Certified correlations of the spin-1 Heisenberg branched chain

Each cell n ∈ ℤ has spins aₙ, bₙ and cₙ of length 1 (ħ = 1), and

H = Σₙ [aₙ·cₙ + cₙ·aₙ₊₁ + 0.5 aₙ·bₙ].

Bound the mean of O = aₙ·cₙ, averaged over n, in every ground state, and then other correlations.

Bounds are rounded outwards (lower ones down, upper ones up). Widths come from the printed bounds.

The spectrum of O runs from −2 to 1. A matrix-product state of bond dimension χ = 48 has energy at most U = −3.2302 per cell. A ground state of H is a trial state for H + tΣₙO, so if that operator's energy is at least L(t), then t⟨O⟩ ≥ L(t) − U.

For t = 1, that operator is the sum of the translates of

K = 2 a₂·c₂ + c₁·a₂ + 0.5 a₂·b₂.

The lowest sectors of K begin at −4.229 for total spin 0, −4.517 for 1 and −4.9784 for 2. So ⟨O⟩ ≥ (−4.979 + 3.2302)/1 ≥ −1.749.

For t = −0.5, take

K = 0.5 a₂·c₂ + c₁·a₂ + 0.5 a₂·b₂.

The lowest sectors of K begin at −2 for total spin 0, −2.323 for 1 and −2.743 for 2. The lowest is a root of 4λ³ + 12λ² + λ − 5. So ⟨O⟩ ≤ (−2.743 + 3.2302)/(−0.5) ≤ −0.974.

Averaged over translations, any state's density matrix on the consecutive sites c₁, a₂, b₂, c₂, a₃, b₃, c₃ (written c₁…c₃) has equal marginals on its first and last four spins. Minimizing the energy over all such matrices, at round values of t picked with hindsight from the optimization below, gives:

t | L(t) | ⟨O⟩
−0.5 | −2.661 | ≤ −1.138
−0.2 | −3.0007 | ≤ −1.147
−0.1 | −3.1276 | ≤ −1.026
0.2 | −3.5366 | ≥ −1.532
0.5 | −3.979 | ≥ −1.498
1 | −4.770 | ≥ −1.540

With t optimized for each side, and shown rounded, the interval closes as follows. Each row rests on separate certificates, which are not printed. Widths are fractions of the operator's spectral range.

best cluster tried of each length, by L(0) | L(0) | best t (lower, upper) | ⟨O⟩ | width | time
c₁…c₂ | −3.398 | 1.36, −0.646 | −1.740 to −0.997 | 25% | 0.2 s
b₁…c₂ | −3.374 | 1.36, −0.553 | −1.740 to −1.068 | 22% | 0.08 s
b₁…a₃ | −3.325 | 0.87, −0.51 | −1.645 to −1.074 | 19% | 0.2 s
c₁…c₃ | −3.260 | 0.416, −0.311 | −1.495 to −1.168 | 11% | 1 s

Without any U, c₁…c₃ allows −2 to 1; with U = −2.49999 (χ = 1), −1.941 to −0.177; with U = −3.161 (χ = 2), −1.606 to −1.001; with U = −3.217 (χ = 4), −1.523 to −1.129.

The same method bounds other means. The last two columns, from the density matrix that gives L(0) and from the trial state, are uncertified.

operator | spectral range | proved on c₁…c₃ | width | at L(0) | trial state
aₙ·cₙ | 3 | −1.495 to −1.168 | 11% | −1.343 | −1.323
aₙ·bₙ | 3 | −1.339 to −0.906 | 14% | −1.146 | −1.170
(aₙ·bₙ)² | 3 | 1.855 to 2.444 | 20% | 2.149 | 2.179
bₙ·cₙ | 3 | 0.742 to 0.977 | 7.8% | 0.897 | 0.892
(bₙ·cₙ)² | 3 | 1 to 1.070 | 2.3% | 1.005 | 1.005
(cₙ·aₙ₊₁)² | 3 | 2.117 to 2.686 | 19% | 2.396 | 2.356
bₙ·aₙ₊₁ | 3 | −1.080 to −0.560 | 17% | −0.864 | −0.786
aₙ·aₙ₊₁ | 3 | 0.687 to 0.943 | 8.5% | 0.841 | 0.781
bₙ·bₙ₊₁ | 3 | 0.463 to 1 | 18% | 0.936 | 0.931

These averages over n have consequences. The spins aₙ and cₙ are entangled for at least some n, as −1.168 < −1, the limit for separable states.